Four estimates tested against bounds for the Bose–Hubbard model on an open chain of three sites

The bonds ⟨ij⟩ are 1–2, 2–3. N bosons have H = −Σ t(bᵢ†bⱼ + bⱼ†bᵢ) + Σ U nᵢ(nᵢ − 1)/2. On which side of the lowest eigenvalue E₀ do the usual estimates from three moments of a state φ fall?
  (a) N = 3; t = 3; U = 4; φ is built from a configuration of lowest energy
  (b) N = 3; t = 1; U = 6; φ is built from a configuration of lowest energy
  (c) N = 3; t = 3; U = −1; φ is built from a configuration of lowest energy

Bounds are rounded outwards (lower ones down, upper ones up), while estimates and Ritz values are rounded to the nearest. Percentages come from the rounded numbers as printed.

(a) Use the symmetric wavefunction ψ of the N positions, labelled by the sites' occupations. A hop from a site with n bosons then carries a factor n. No off-diagonal element is positive, so by Perron–Frobenius some ground state is nonnegative and has every symmetry. Up to the site permutation (1 3), the amplitudes (with their weights) are ψ₁ on 300 (2), ψ₂ on 210 (6), ψ₃ on 201 (6), ψ₄ on 120 (6), ψ₅ on 111 (6), ψ₆ on 030 (1). The weight w counts the configurations that share an amplitude, times N!/Π nᵢ!. H is symmetric for the squared norm Σ wψ², and ⟨H⟩ = Σ wψ(Hψ)/Σ wψ². On the amplitudes, H acts as
  (Hψ)₁ = 12ψ₁ − 9ψ₂
  (Hψ)₂ = −3ψ₁ + 4ψ₂ − 3ψ₃ − 6ψ₄
  (Hψ)₃ = −3ψ₂ + 4ψ₃ − 6ψ₅
  (Hψ)₄ = −6ψ₂ + 4ψ₄ − 6ψ₅ − 3ψ₆
  (Hψ)₅ = −6ψ₃ − 6ψ₄
  (Hψ)₆ = −18ψ₄ + 12ψ₆

φ = (0, 0, 0, 0, 1, 0) has Hφ = (0, 0, −6, −6, 0, 0) and H²φ = (0, 54, −24, −24, 72, 108). Its means of H, H² and H³ are 0/6, 432/6, 1728/6, so its energy is η = 0, with variance σ² = 72 and third central moment κ = 288. In the span of φ and Hφ, the Ritz values are η + y ± √(y² + σ²) with y = κ/(2σ²), here 2 ± √(4 + 72) ≈ −6.718, 10.718, and φ's squared overlap with the lower state is p = [1 + y/√(y² + σ²)]/2 ≈ 0.615.

For any positive ψ, the lowest level is a weighted average of the entry-by-entry ratios Hψ/ψ, as the overlap of ψ with that nonnegative ground state shows. So the least ratio is a lower bound (Barta), while ⟨H⟩ is an upper bound. ψ = (16, 37, 36, 55, 60, 47) gives Hψ = (−141, −338, −327, −503, −546, −426), with ratios of about −8.81, −9.14, −9.08, −9.15, −9.1, −9.06. The least gives E₀ ≥ −503/55 ≥ −9.1455, and ⟨H⟩ = (−4512 − 75036 − 70632 − 165990 − 196560 − 20022)/(512 + 8214 + 7776 + 18150 + 21600 + 2209) ≤ −9.1129.

Hence −9.1455 ≤ E₀ ≤ −9.1129, a gap of 0.36% of the trial energy's depth below the best unsymmetrized configuration (at 0). Numerically (uncertified) E₀ ≈ −9.1130, so the lower bound has over 99% of the slack.

Set against that enclosure, the estimates from φ (with the Ritz values and p unrounded) are
  Weinstein, η − σ: −8.485, above E₀
  Temple, η − σ²/(β − η) with the upper Ritz value for β: −6.718, above E₀
  Davidson, which multiplies the lower Ritz value's gain on η by 2 − p: −9.306, below E₀
  connected moments, η − σ⁴/κ: −18.000, below E₀
Temple's formula has returned the lower Ritz value, an upper bound: it needs a β that is at most the second level. Weinstein's interval η ± σ always holds some level, but here not the lowest.

(b) Now
  (Hψ)₁ = 18ψ₁ − 3ψ₂
  (Hψ)₂ = −ψ₁ + 6ψ₂ − ψ₃ − 2ψ₄
  (Hψ)₃ = −ψ₂ + 6ψ₃ − 2ψ₅
  (Hψ)₄ = −2ψ₂ + 6ψ₄ − 2ψ₅ − ψ₆
  (Hψ)₅ = −2ψ₃ − 2ψ₄
  (Hψ)₆ = −6ψ₄ + 18ψ₆

φ = (0, 0, 0, 0, 1, 0) has Hφ = (0, 0, −2, −2, 0, 0) and H²φ = (0, 6, −12, −12, 8, 12). Its means of H, H² and H³ are 0/6, 48/6, 288/6, so η = 0, with σ² = 8 and κ = 48. The Ritz values are 3 ± √(9 + 8) ≈ −1.123, 7.123, and p ≈ 0.864.

ψ = (1, 4, 8, 9, 27, 3) gives Hψ = (6, −3, −10, −11, −34, 0), with ratios of about 6, −0.75, −1.25, −1.22, −1.26, 0. The least gives E₀ ≥ −34/27 ≥ −1.2593, and ⟨H⟩ = (12 − 72 − 480 − 594 − 5508)/(2 + 96 + 384 + 486 + 4374 + 9) = −6642/5351 ≤ −1.2412.

Hence −1.2593 ≤ E₀ ≤ −1.2412, a gap of 1.5% of the trial energy's depth below the best unsymmetrized configuration (at 0). Numerically E₀ ≈ −1.2435, so the lower bound has 87% of the slack.

Set against that enclosure, the estimates from φ (with the Ritz values and p unrounded) are
  Weinstein: −2.828, below E₀
  Temple: −1.123, above E₀
  Davidson: −1.276, below E₀
  connected moments: −1.333, below E₀

(c) Now
  (Hψ)₁ = −3ψ₁ − 9ψ₂
  (Hψ)₂ = −3ψ₁ − ψ₂ − 3ψ₃ − 6ψ₄
  (Hψ)₃ = −3ψ₂ − ψ₃ − 6ψ₅
  (Hψ)₄ = −6ψ₂ − ψ₄ − 6ψ₅ − 3ψ₆
  (Hψ)₅ = −6ψ₃ − 6ψ₄
  (Hψ)₆ = −18ψ₄ − 3ψ₆

φ = (1, 0, 0, 0, 0, 0) has Hφ = (−3, −3, 0, 0, 0, 0) and H²φ = (36, 12, 9, 18, 0, 0). Its means of H, H² and H³ are −6/2, 72/2, −432/2, so η = −3, with σ² = 27 and κ = 54. The Ritz values are −2 ± √(1 + 27) ≈ −7.292, 3.292, and p ≈ 0.594.

ψ = (14, 17, 11, 24, 15, 40) gives Hψ = (−195, −236, −152, −336, −210, −552), with ratios of about −13.93, −13.88, −13.82, −14, −14, −13.8. The least gives E₀ ≥ −14, and ⟨H⟩ = (−5460 − 24072 − 10032 − 48384 − 18900 − 22080)/(392 + 1734 + 726 + 3456 + 1350 + 1600) ≤ −13.9261.

Hence −14 ≤ E₀ ≤ −13.9261, a gap of 0.68% of the trial energy's depth below the best unsymmetrized configuration (at −3). Numerically E₀ ≈ −13.9265, so the lower bound has over 99% of the slack.

Set against that enclosure, the estimates from φ (with the Ritz values and p unrounded) are
  Weinstein: −8.196, above E₀
  Temple: −7.292, above E₀
  Davidson: −9.032, above E₀
  connected moments: −16.500, below E₀